The equation of state of the Kondo lattice model on the two-leg ladder

Spin-½ electrons move on an infinite one-dimensional lattice with sites A and B in each cell. Each site i also has a localized spin ½, labelled i′. Each cell's bonds, with the far end's cell offset in brackets, are of two types:
  α (legs): A–A(1), B–B(1)
  β (rungs): A–B
Each site has three bonds.

  H = −Σ_bonds t T_ij + Σ_sites J_K S_i·S_i′,

with T_ij = Σ_σ (c†_iσ c_jσ + h.c.), n_i = n_i↑ + n_i↓ and S_i the spin at i. Here t = 1 and J_K = 0.5. Let e(n) be the ground-state energy per site at n electrons per site. What do bounds on it prove about the chemical potential, the charge gap at n = 1/2 and phase separation?

Bounds are rounded outwards (lower ones down, upper ones up), the lines' intercepts down and trial values Φ up. Percentages come from the printed numbers.

Lower bounds come from Anderson's argument. In a symmetry-averaged state equivalent terms have equal means, so one cell of H − μ Σ n_i has the same mean as any cluster operator h with the same total coefficient for each type of term. That mean is at least the lowest level of h over all particle numbers. All sites are equivalent. The coefficients are optimized on the sites A0 B0 A1, and then on A0 B0 A1 B1 A2, there with T_ij and S_i·S_j allowed on further pairs, in 11 s a point. Sites are named by position, so B1 is site B of cell 1. Upper bounds are from matrix-product states of bond dimension up to 56. The gap between the two is given relative to the energy that the upper bound gains over uncorrelated sites, filled at random so as to minimize just the on-site terms.

At n = 1/2, with sites numbered from 1 as listed, the coefficients on three sites, at μ = −2.81, round to
  h = −2 T_13 − T_12 + 0.41 S_1·S_1′ + 0.26 S_2·S_2′ + 0.33 S_3·S_3′ + 2.88 n_1 + 0.87 n_2 + 1.87 n_3.
With 0, 1, 2, … electrons the lowest levels are about 0.00, −0.278, −0.278, 0.73, 2.01, 6.42, 11.24. The proved minimum gives e ≥ [−0.2780 − 2.81]/2 = −1.544.

The table's other lower bounds, including all those on 5 sites, come from separate certificates that are not shown. Unless stated otherwise, what follows uses the better lower bound in each row. Each certificate holds at every density, as a line of slope μ below e(n).
n | lower bound, 3 sites | lower bound, 5 sites | upper bound | uncorrelated sites | gap | the better bound's line
1/6 | −0.538 | −0.532 | −0.493 | −0.063 | 9.1% | −0.001 − 3.191n
1/4 | −0.807 | −0.782 | −0.708 | −0.094 | 12% | −0.07 − 2.849n
1/3 | −1.075 | −1.019 | −0.892 | −0.125 | 17% | −0.071 − 2.844n
1/2 | −1.544 | −1.327 | −1.149 | −0.188 | 19% | −0.789 − 1.076n
2/3 | −2.008 | −1.488 | −1.298 | −0.250 | 18% | −0.928 − 0.84n
3/4 | −2.101 | −1.553 | −1.336 | −0.281 | 21% | −1.007 − 0.729n
1 | −2.248 | −1.683 | −1.449 | −0.375 | 22% | −1.683
7/6 | −2.176 | −1.609 | −1.378 | −0.313 | 22% | −2.326 + 0.614n
5/4 | −2.101 | −1.553 | −1.338 | −0.281 | 20% | −2.465 + 0.729n
Exactly, e(0) = 0 and e(2) = 0.

Since e is convex, its slopes on either side of n lie between those of any chords to a lower and a higher density. The best chords give:
  n = 1/6: μ ≥ (−0.532 − 0)/(1/6) ≥ −3.20 and μ ≤ (−0.892 + 0.532)/(1/6) ≤ −2.16
  n = 1/4: μ ≥ (−0.782 − 0)/0.25 ≥ −3.13 and μ ≤ (−1.149 + 0.782)/0.25 ≤ −1.46
  n = 1/3: μ ≥ (−1.019 − 0)/(1/3) ≥ −3.06 and μ ≤ (−1.298 + 1.019)/(1/3) ≤ −0.83
  n = 1/2: μ ≥ (−1.327 + 0.708)/0.25 ≥ −2.48 and μ ≤ (−1.449 + 1.327)/0.5 ≤ −0.24
  n = 2/3: μ ≥ (−1.488 + 0.892)/(1/3) ≥ −1.79 and μ ≤ (−1.449 + 1.488)/(1/3) ≤ 0.12
  n = 3/4: μ ≥ (−1.553 + 0.892)/(5/12) ≥ −1.59 and μ ≤ (−1.449 + 1.553)/0.25 ≤ 0.42
  n = 1: μ ≥ (−1.683 + 1.149)/0.5 ≥ −1.07 and μ ≤ (−1.338 + 1.683)/0.25 ≤ 1.38
  n = 7/6: μ ≥ (−1.609 + 1.298)/0.5 ≥ −0.63 and μ ≤ (0 + 1.609)/(5/6) ≤ 1.94
  n = 5/4: μ ≥ (−1.553 + 1.449)/0.25 ≥ −0.42 and μ ≤ (0 + 1.553)/0.75 ≤ 2.08
The charge gap at n = 1/2, the jump of the slope, is at most −0.24 + 2.48 = 2.24. Chords cannot show that it is positive.

If two densities coexist, e is linear between them. That rules out these pairs, and any that enclose them:
  0 and 1/2: mixed with weights 2/3 and 1/3, they have energy at least −0.443, but e(1/6) ≤ −0.493;
  1/6 and 2/3: mixed with weights 2/3 and 1/3, they have energy at least −0.851, but e(1/3) ≤ −0.892;
  1/4 and 1: mixed with weights 2/3 and 1/3, they have energy at least −1.083, but e(1/2) ≤ −1.149;
  1/3 and 7/6: mixed with weights 3/5 and 2/5, they have energy at least −1.255, but e(2/3) ≤ −1.298;
  1 and 2: mixed with weights 3/4 and 1/4, they have energy at least −1.263, but e(5/4) ≤ −1.338.

At a given μ the density minimizes e − μn. A line a + sn and a trial value Φ of e − μn then require a + (s − μ)n ≤ Φ.
  At μ = −2.4 the state with n = 1/4 reaches −0.108, so n ≥ (−0.108 + 0.001)/(−3.191 + 2.4) ≥ 0.13 and n ≤ (−0.108 + 0.789)/(−1.076 + 2.4) ≤ 0.52.
  At μ = −1.6 the state with n = 1/3 reaches −0.358, so n ≥ (−0.358 + 0.071)/(−2.844 + 1.6) ≥ 0.23 and n ≤ (−0.358 + 1.007)/(−0.729 + 1.6) ≤ 0.75.
  At μ = −0.8 the state with n = 2/3 reaches −0.764, so n ≥ (−0.764 + 0.071)/(−2.844 + 0.8) ≥ 0.33 and n ≤ (−0.764 + 2.326)/(0.614 + 0.8) ≤ 1.11.
  At μ = −0.1 the state with n = 1 reaches −1.349, so n ≥ (−1.349 + 0.789)/(−1.076 + 0.1) ≥ 0.57 and n ≤ (−1.349 + 2.465)/(0.729 + 0.1) ≤ 1.35.